Glauber dynamics of the three-state Potts model on the ruby lattice 3.4.6.4

Every site of the ruby lattice 3.4.6.4 (each site has 2 hexagon bonds and 2 triangle bonds) has a colour a, b or c. A configuration's weight has a factor 2/5 per hexagon bond with equal colours and 2/3 per triangle bond with equal colours. At rate 1 each site is redrawn given the rest. Bound the generator's least nonzero decay rate Δ, for all large periodic systems whose sides are multiples of 6 cells.

All bounds and ranges are rounded outwards (lower limits down, upper ones up). The percentage width comes from the printed bounds.

Dobrushin's bound. A one-site difference between two coupled copies heals at rate 1. It spreads to a neighbour no faster than its influence, the total variation by which it changes that neighbour's law. So Δ ≥ 1 − Σ influence. Throughout, outside neighbours are treated as independent, even if shared or adjacent, which only adds cases. A site's law, as one neighbour (the partner) changes, with one row for each value of its odds, up to symmetry:
other neighbours | odds a:b:c without the partner | odds if the partner is a, b, c | influence (decimals rounded up)
hexagon bond:
hexagon a, triangle bc | 3:5:5 | 6:25:25, 3:2:5, 3:5:2 | 3/10
hexagon a, triangle bb | 18:20:45 | 36:100:225, 18:8:45, 9:10:9 | 621/1988
hexagon a, triangle ab | 4:10:15 | 8:50:75, 4:4:15, 2:5:3 | 81/230
hexagon a, triangle aa | 8:45:45 | 16:225:225, 8:18:45, 8:45:18 | 27/71
triangle bond:
hexagon ab, triangle c | 3:3:5 | 2:3:5, 3:2:5, 9:9:10 | 1/7
hexagon ab, triangle a | 4:6:15 | 8:18:45, 4:4:15, 2:3:5 | 7/46
hexagon aa, triangle b | 12:50:75 | 8:50:75, 36:100:225, 6:25:25 | 0.1769
hexagon aa, triangle a | 8:75:75 | 16:225:225, 8:50:75, 8:75:50 | 25/133
Here 1 − (2·27/71 + 2·25/133) is about −0.14, so it fails.

Pairs. Minus the generator is a sum H of projectors hₓ = 1 − (conditional average over site x), which commute unless adjacent, so H² ≥ H + Σ{h,h′} over bonds. Also {h,h′} ≥ −c(h + h′), with c the two sites' maximal correlation given the rest. The largest distinct values:
bond | their odds without each other | joint weights | c²
hexagon | 8:45:45, 8:45:45 | [[128,1800,1800], [1800,4050,10125], [1800,10125,4050]] | 729/5041
triangle | 8:75:75, 8:75:75 | [[128,1800,1800], [1800,11250,16875], [1800,16875,11250]] | 625/17689
So the largest c on each bond equals the largest influence, and this gains nothing on Dobrushin.

Clusters. A semidefinite program shares the products in H² among the connected sets of k sites, so that each set's Σb{h,h′} + Σah is ≥ 0 for every boundary. Then Δ ≥ 1 − Σa, summed over the sets that contain a site.
k | shapes | boundary cases | Δ ≥ (each a constant) | Δ ≥ (each a depends on the neighbours) | unknowns in the latter | seconds
2 | 2 | 342 | fails (≈ −0.14) | 0.0552 | 108 | 0.4

Upper bound. Δ ≤ ⟨H²⟩/⟨H⟩ for any test function. Take Σεₓuₓ, with u = 1, 0, 0 on a, b, c and ε having phases in multiples of π/3 whose differences have mean cosine −1 on hexagon bonds and −1/2 on triangle bonds (averaging over the pattern's symmetric images gives every such bond that mean). With dₓ = hₓuₓ, the ratio is 1 + 2Σ_bonds Re(ε*ε′)⟨dd′⟩/Σ_sites |ε|²⟨d²⟩. Each average lies between its extremes over all boundary conditions of a surrounding patch:
patch | ⟨d²⟩ | ⟨dd′⟩ hexagon | ⟨dd′⟩ triangle | Δ ≤
8 sites (0.08 s) | 0.149 to 0.227 | 0.0308 to 0.0592 | 0.0135 to 0.0302 | 0.670
10 sites (0.2 s) | 0.155 to 0.218 | 0.0325 to 0.057 | 0.0143 to 0.0288 | 0.637
12 sites (0.5 s) | 0.158 to 0.213 | 0.0339 to 0.0551 | 0.0152 to 0.0277 | 0.611
Per cell, the last is 1 + (−12·0.0339 − 6·0.0152)/(6·0.213). So 0.0552 ≤ Δ ≤ 0.611, a width of 91% of the upper bound.